Is the CCSD density matrix that of any state? 1,2,5-thiadiazole (C₂H₂N₂S) with C–H at 1.6 Å, (10e, 9o)

The model geometry is planar C2v, with these bond lengths in Å: C1–C2 1.41; C1–N2, C2–N1 1.31; each N–S 1.62; C1–H1, C2–H2 1.07. Angles: N2–C1–C2 113°, H1–C1–C2 127°. From there C1–H1 and C2–H2 are set to 1.6 Å, the pieces moving rigidly. H is the Coulomb Hamiltonian of 10 electrons in the 9 natural orbitals of a ¹A₁ CASSCF/6-31G solution, with 17 inner orbitals (10 a₁, 1 b₁, 6 b₂) kept full. This finite model is defined by its integrals in double precision, and its lower bounds say nothing about the continuum.

Orbitals (C2v labels; main atomic weights):
1 (b₁): π(N–S); S 3p 83%, N 2p 17%
2 (b₁): π(C–C, C–N); C 2p 74%, N 2p 23%
3 (a₁): σ(C–H); H 1s 43%, C 2p 43%
4 (b₂): σ(C–H); H 1s 47%, C 2p 35%
5 (a₂): π(C–N); N 2p 75%, C 2p 25%
6 (b₁): π*(C–N, N–S); N 2p 60%, C 2p 26%
7 (a₁): σ*(C–H); H 1s 56%, C 2p 30%
8 (b₂): σ*(C–H); H 1s 53%, C 2p 27%
9 (a₂): π*(C–C, C–N); C 2p 75%, N 2p 25%

The determinant Φ with occupations |222220000⟩ lies at −582.8999 hartree. E is H's lowest singlet eigenvalue, in millihartree (mEh) from there, and −E will be called the correlation energy. Which positivity conditions do the CCSD moments break, and does that take the CCSD energy below E?

Energy bounds are rounded outwards (lower ones down, upper ones up), and the Hartree–Fock, MP2, CCSD and CCSD(T) energies towards E. The bounds' gaps, and the percentages that follow, come from the printed numbers.

⟨H⟩ is linear in the one- and two-electron density matrices (the moments), so its minimum under conditions that every state obeys is a lower bound, here certified in interval arithmetic. The minimizing moments are called the optimum. With annihilators a, occupations n = a†a and their total N, ⟨B†B⟩ ≥ 0 for any linear combination B of monomials aa (D), a†a† (Q) or a†a (G). For aaa (T1) or a†aa (T2), the three-electron terms cancel in ⟨B†B + BB†⟩ ≥ 0. The moments are spin-invariant, and obey the sum rules ⟨X(N − 10)⟩ = ⟨XS_z⟩ = 0 for X = 1 or a†a.

Full CI (1,368 ¹A₁ functions) gives a state Ψ with the leading weights |222220000⟩ 0.830, |221120110⟩ 0.033, |222202000⟩ 0.032, |212211001⟩ 0.029, |222020020⟩ 0.0094, |220220200⟩ 0.0091. Ψ proves E ≤ −147.836 and is numerically exact, so a lower bound's gap to that is its own slack. MP2, CCSD (iterated from the CISD amplitudes) and CCSD(T) are floating-point values for the same H, on the restricted Hartree–Fock solution that Φ relaxes to. Its HOMO–LUMO gap is 0.51 hartree. In mEh from Φ, it lies at −0.424, MP2 at −88.837, CCSD at −146.955 and CCSD(T) at −147.639.

The CCSD moments are symmetrized matrix elements between its left (Λ) and right states. They obey the sum rules and give its energy, but since the two states differ, squares need not be positive. Like the optima, they are uncertified. In this selection, n with no arrow counts both spins, and S is an orbital's spin.
rounded mean of | Ψ | CCSD | DQG+T1+T2 | DQG
n₁ | 1.994 | 1.994 | 1.993 | 1.989
n₂ | 1.929 | 1.930 | 1.928 | 1.919
n₃ | 1.919 | 1.919 | 1.918 | 1.913
n₄ | 1.913 | 1.913 | 1.912 | 1.906
n₅ | 1.882 | 1.883 | 1.881 | 1.871
n₆ | 0.123 | 0.122 | 0.125 | 0.136
n₇ | 0.085 | 0.085 | 0.086 | 0.096
n₈ | 0.083 | 0.082 | 0.083 | 0.087
n₉ | 0.072 | 0.071 | 0.073 | 0.084
a†₆↑a†₆↓a₅↓a₅↑ | −0.181 | −0.183 | −0.181 | −0.194
a†₈↑a†₈↓a₄↓a₄↑ | −0.102 | −0.101 | −0.102 | −0.107
a†₇↑a†₇↓a₃↓a₃↑ | −0.100 | −0.100 | −0.101 | −0.113
S₃·S₄ | −0.028 | −0.029 | −0.028 | −0.027
S₇·S₈ | −0.028 | −0.029 | −0.028 | −0.027

An eigenvalue is the least value of a condition's mean square over B with coefficients of norm 1. For the CCSD moments:
condition | eigenvalue | its operator B
D | −0.00036 | 0.91 a₉↓a₉↑ − 0.28 a₈↓a₈↑ − 0.23 a₇↓a₇↑ − 0.15 a₆↓a₆↑ + …
Q | −0.00045 | 0.66 a†₂↑a†₅↓ − 0.66 a†₂↓a†₅↑ + 0.22 a†₃↑a†₄↓ − 0.22 a†₃↓a†₄↑ + 0.11 a†₆↑a†₉↓ + …
G | −0.00053 | 0.57 a†₂↑a₉↑ + 0.57 a†₂↓a₉↓ + 0.29 a†₃↑a₈↑ + 0.29 a†₃↓a₈↓ − 0.29 a†₄↑a₇↑ + …
T1 | −0.00032 | 0.70 a₉↑a₆↓a₁↑ − 0.57 a₉↓a₆↑a₁↑ + 0.25 a₉↓a₉↑a₅↑ − 0.22 a₉↑a₆↓a₂↑ + 0.14 a₉↓a₆↑a₂↑ + …
T2 | −0.0011 | 0.41 n₆↓a₅↑ + 0.38 n₆↑a₅↑ + 0.30 a†₉↓a₆↓a₂↑ + 0.26 n₉↑a₅↑ − 0.26 a†₅↓a₆↓a₆↑ + …

CCSD violates D, for example on orbitals 2 [π(C–C, C–N)], 6 [π*(C–N, N–S)] and 9 [π*(C–C, C–N)]. Take B₁ = a₂↓a₂↑, B₂ = a₆↓a₆↑ and B₃ = a₉↓a₉↑.
rounded mean of | Ψ | CCSD
B₁†B₁ = n₂↑n₂↓ | 0.94424 | 0.94467
B₂†B₂ = n₆↑n₆↓ | 0.04224 | 0.04141
B₃†B₃ = n₉↑n₉↓ | 0.01484 | 0.01400
B₁†B₂ = a†₂↑a†₂↓a₆↓a₆↑ | −0.06369 | −0.06018
B₁†B₃ = a†₂↑a†₂↓a₉↓a₉↑ | −0.09935 | −0.10210
B₂†B₃ = a†₆↑a†₆↓a₉↓a₉↑ | 0.01720 | 0.01729
For B = B₁ − 3B₂ + 11B₃, the last column gives ⟨B†B⟩ = 0.94467 + 9×0.04141 + 121×0.01400 + 6×0.06018 − 22×0.10210 − 66×0.01729 = −0.01490, against 0.18128 in Ψ.

CCSD violates Q, for example on orbitals 2 [π(C–C, C–N)], 5 [π(C–N)] and 9 [π*(C–C, C–N)]. Take B₁ = a†₉↑a†₉↓, B₂ = a†₅↑a†₅↓ and B₃ = a†₂↑a†₂↓.
rounded mean of | Ψ | CCSD
B₁†B₁ = (1−n₉↑)(1−n₉↓) = 1 − n₉↑ − n₉↓ + n₉↑n₉↓ | 0.94278 | 0.94345
B₂†B₂ = (1−n₅↑)(1−n₅↓) = 1 − n₅↑ − n₅↓ + n₅↑n₅↓ | 0.03972 | 0.03917
B₃†B₃ = (1−n₂↑)(1−n₂↓) = 1 − n₂↑ − n₂↓ + n₂↑n₂↓ | 0.01537 | 0.01453
B₁†B₂ = a₉↓a₉↑a†₅↑a†₅↓ = a†₅↑a†₅↓a₉↓a₉↑ | −0.05798 | −0.05466
B₁†B₃ = a₉↓a₉↑a†₂↑a†₂↓ = a†₂↑a†₂↓a₉↓a₉↑ | −0.09935 | −0.10210
B₂†B₃ = a₅↓a₅↑a†₂↑a†₂↓ = a†₂↑a†₂↓a₅↓a₅↑ | 0.01758 | 0.01757
For B = B₁ − 3B₂ + 10B₃, the last column gives ⟨B†B⟩ = 0.94345 + 9×0.03917 + 100×0.01453 + 6×0.05466 − 20×0.10210 − 60×0.01757 = −0.01926, against 0.14334 in Ψ.

CCSD violates G, for example on orbitals 3, 4 [σ(C–H)], 5 [π(C–N)], 6 [π*(C–N, N–S)], 7 [σ*(C–H)] and 9 [π*(C–C, C–N)]. Take B₁ = a†₉↑a₃↓, B₂ = a†₆↑a₄↓ and B₃ = a†₅↑a₇↓.
rounded mean of | Ψ | CCSD
B₁†B₁ = n₃↓(1−n₉↑) = n₃↓ − n₃↓n₉↑ | 0.926022 | 0.925356
B₂†B₂ = n₄↓(1−n₆↑) = n₄↓ − n₄↓n₆↑ | 0.898020 | 0.895967
B₃†B₃ = (1−n₅↑)n₇↓ = n₇↓ − n₅↑n₇↓ | 0.002888 | 0.000375
B₁†B₂ = a†₃↓a₉↑a†₆↑a₄↓ = −a†₃↓a†₆↑a₉↑a₄↓ | −0.000824 | −0.000830
B₁†B₃ = a†₃↓a₉↑a†₅↑a₇↓ = −a†₃↓a†₅↑a₉↑a₇↓ | −0.016699 | −0.015592
B₂†B₃ = a†₄↓a₆↑a†₅↑a₇↓ = a†₄↓a†₅↑a₇↓a₆↑ | 0.008740 | 0.010286
For B = 3B₁ − 2B₂ + 165B₃, the last column gives ⟨B†B⟩ = 9×0.925356 + 4×0.895967 + 27225×0.000375 + 12×0.000830 − 990×0.015592 − 660×0.010286 = −0.093433, against 68.261556 in Ψ.

CCSD violates T1, for example on orbitals 1 [π(N–S)], 2 [π(C–C, C–N)], 5 [π(C–N)], 6 [π*(C–N, N–S)] and 9 [π*(C–C, C–N)]. Take B₁ = a₅↑a₂↑a₁↑ and B₂ = a₉↑a₆↑a₁↑ (braces are anticommutators).
rounded mean of | Ψ | CCSD
{B₁†, B₁} = n₁↑n₂↑n₅↑ + (1−n₁↑)(1−n₂↑)(1−n₅↑) = 1 − n₁↑ − n₂↑ − n₅↑ + n₁↑n₂↑ + n₁↑n₅↑ + n₂↑n₅↑ | 0.90647 | 0.90578
{B₂†, B₂} = n₁↑n₆↑n₉↑ + (1−n₁↑)(1−n₆↑)(1−n₉↑) | 0.00354 | 0.00180
{B₁†, B₂} = [n₁↑ + (1−n₁↑)]a†₂↑a†₅↑a₉↑a₆↑ = a†₂↑a†₅↑a₉↑a₆↑ | −0.04058 | −0.04096
In the last column the cross term's size exceeds the Cauchy–Schwarz limit √(0.90578×0.00180) = 0.04038. For B = B₁ + 21B₂, ⟨B†B + BB†⟩ = 0.90578 + 441×0.00180 − 42×0.04096 = −0.02074, against 0.76325 in Ψ.

The lower bounds L are:
conditions | L | gap over −E | seconds
DQ | −1328.034 | 798% | 0.1
DQG | −162.446 | 9.9% | 0.3
DQG+T1 | −153.168 | 3.6% | 0.7
DQG+T1+T2 | −148.414 | 0.39% | 5.2
Each comes with an identity ⟨H⟩ − L = a sum of squares, which holds for any moments that obey the sum rules. Split by condition, the certificates found give, in mEh:
certificate | moments | D | Q | G | T1 | T2 | rounding | ⟨H⟩ − L
DQ | Ψ | 363.055 | 817.142 | – | – | – | 0.001 | 1180.198
DQ | CCSD | 363.104 | 817.975 | – | – | – | 0.000 | 1181.079
DQG | Ψ | 1.292 | 3.130 | 10.187 | – | – | 0.001 | 14.610
DQG | CCSD | 1.214 | 3.179 | 11.098 | – | – | 0.000 | 15.491
DQG+T1 | Ψ | 0.138 | 0.252 | 2.188 | 2.753 | – | 0.001 | 5.332
DQG+T1 | CCSD | 0.068 | 0.292 | 2.890 | 2.963 | – | 0.000 | 6.213
DQG+T1+T2 | Ψ | 0.010 | 0.023 | 0.197 | 0.025 | 0.324 | −0.001 | 0.578
DQG+T1+T2 | CCSD | −0.010 | 0.042 | 0.480 | 0.023 | 0.924 | 0.000 | 1.459

CCSD is at least 0.881 mEh above E (about 0.60% of −E), although no state has its moments. CCSD(T) is at least 0.197 mEh above E (about 0.13% of −E). MP2 is at least 58.999 mEh above E (about 40% of −E).